The number of promoted electrons in HPN⁺ from density matrices under an energy cap

HPN⁺ is linear, in the order H–P–N along z. It has P–H = 1.44 Å and P–N = 1.49 Å. Ĥ is the Coulomb Hamiltonian of 10 electrons (12 more are frozen) in 9 orbitals: 5σ² 6σ² 7σ² 2π⁴ of Hartree–Fock (RHF) in cc-pVDZ, and the 4 virtual combinations closest to the STO-3G space. Its rounded integrals define a finite-basis problem, not the continuum one. Energies are in mEh, with totals counted from E(RHF) = −395.295 Eh. The Fock levels are 5σ −1447 (64% on N), 6σ −1079 (58% on P), 7σ −822 (76% on N), 2π −734 (53% on N), 8σ −158 (44% on H), 3π −143 (54% on P) and 9σ 462 (56% on P). Percentages are uncertified weights of orbitals on atoms and, below, of vectors in excitations i → a of the RHF determinant (only the largest are listed).

ψ is the lowest of 1436 ¹A₁ states (in C₂v), and A is the number of promoted electrons, the total occupation of the orbitals that RHF leaves empty. Operators are projected on these states. Enclose ⟨A⟩ in ψ by semidefinite programs over the 570 elements of the one- and two-electron density matrices, given the electron number N, the spin S and an upper bound U on the energy. Bounds are rounded outwards. Widths are taken from the printed bounds; other table entries, intermediate steps and diagnostics use unrounded values.

The one-electron matrix of A has the rounded eigenvalues 0 (×5), 1 (×4). Filling the unrounded ones from either end with 5 pairs gives A₋ = 0 ≤ A ≤ A₊ = 8. Every state has ⟨O†O⟩ ≥ 0 for O ~ aa (D), a†a† (Q) and a†a (G), and ⟨O†O + OO†⟩ ≥ 0 for aaa (T1) and a†aa (T2). For O ~ a†a that keep its spin and spatial symmetry, the eigenstate ψ also obeys 12 Brillouin equations ⟨[Ĥ, O]⟩ = 0 (B) and, being the lowest, stability, ⟨[O†, [Ĥ, O]]⟩ ≥ 0 (St). So ⟨A⟩ lies between the extremes of A over all density matrices that pass these tests and have ⟨Ĥ⟩ ≤ U; no gap is needed. With U = −170.81, from full CI, verified dual solutions give these intervals, whose widths are in units of 0.295, the distance from RHF's 0 to the uncertified true 0.295:
conditions | largest block | seconds | energy ≥ | ⟨A⟩ | width
D and occupations ≤ 2 | 21 | 0.81 | −5910 | [A₋, 7.98] | 27
DQ | 21 | 1.1 | −1589 | [0.01, 5.77] | 20
DQG | 33 | 2.4 | −198 | [0.13, 0.73] | 2.0
DQG + B | 33 | 2.4 | −198 | [0.13, 0.73] | 2.0
DQG + T1 + T2 | 245 | 90 | −173.0 | [0.23, 0.40] | 0.58
DQG + T1 + T2 + B | 245 | 95 | −173.0 | [0.23, 0.40] | 0.58

B removes under 3% of the DQG width. It cannot raise the energy bound, since the relaxed set is closed under orbital rotations. T1 and T2 take the distance from that bound to U from 27.19 to 2.19, for which a square-root law predicts a width of 0.6×√(2.19/27.19) ≈ 0.17; it is 0.17. Keeping occupations between 0 and 2, DQG + B gives [0.12, 0.77] without D, [0.09, 1.14] without Q and [0.01, 5.73] without G.

On states of this N and S, with the squares O†O sorted by O's spin, the DQG certificates read, with rounded multipliers, A − 0.13 ⪰ 0.00320(U − Ĥ) + squares, whose mean in ψ includes 51% from singlet G, 19% from triplet G and 11% from triplet Q; and 0.73 − A ⪰ 0.00800(U − Ĥ) + squares, whose mean in ψ includes 44% from singlet G, 30% from singlet Q and 19% from triplet G. DQG's extreme one-electron density matrices (uncertified) differ most in:
element | of A | at the minimum | in ψ | at the maximum
8σ | 1 | 0.031 | 0.072 | 0.223
3π (one orbital) | 1 | 0.046 | 0.102 | 0.232
2π (one orbital) | 0 | 1.959 | 1.903 | 1.778
7σ | 0 | 1.974 | 1.942 | 1.825
The minimum has |⟨[Ĥ, O]⟩| = 25 for the rotation of 7σ into 8σ, and a violated doublet T2 condition, led by a†(2π) a(6σ) a(3π). The maximum has |⟨[Ĥ, O]⟩| = 38 for the rotation of 7σ into 8σ, and a violated doublet T2 condition, led by a†(6σ) a(6σ) a(3π).

Looser caps give these intervals, beside the extremes over genuine states under the same cap:
cap U | all ¹A₁ states (uncertified) | DQG | DQG + B | DQG + B + St
none | – | [A₋, A₊] | [A₋, 7.83] | [A₋, 5.35]
0 (RHF) | [0.00, 1.44] | [A₋, 1.70] | [A₋, 1.69] | [A₋, 1.69]
−150.6 (CISD) | [0.12, 0.58] | [0.08, 0.88] | [0.08, 0.87] | [0.08, 0.87]
−170.81 (full CI) | [0.290, 0.300] | [0.13, 0.73] | [0.13, 0.73] | [0.13, 0.73]

With no cap, B and St leave 67% of DQG's interval, and B alone 98%. Every other configuration has A ≥ 1, so the RHF determinant has a weight of at least 0.60 in ψ.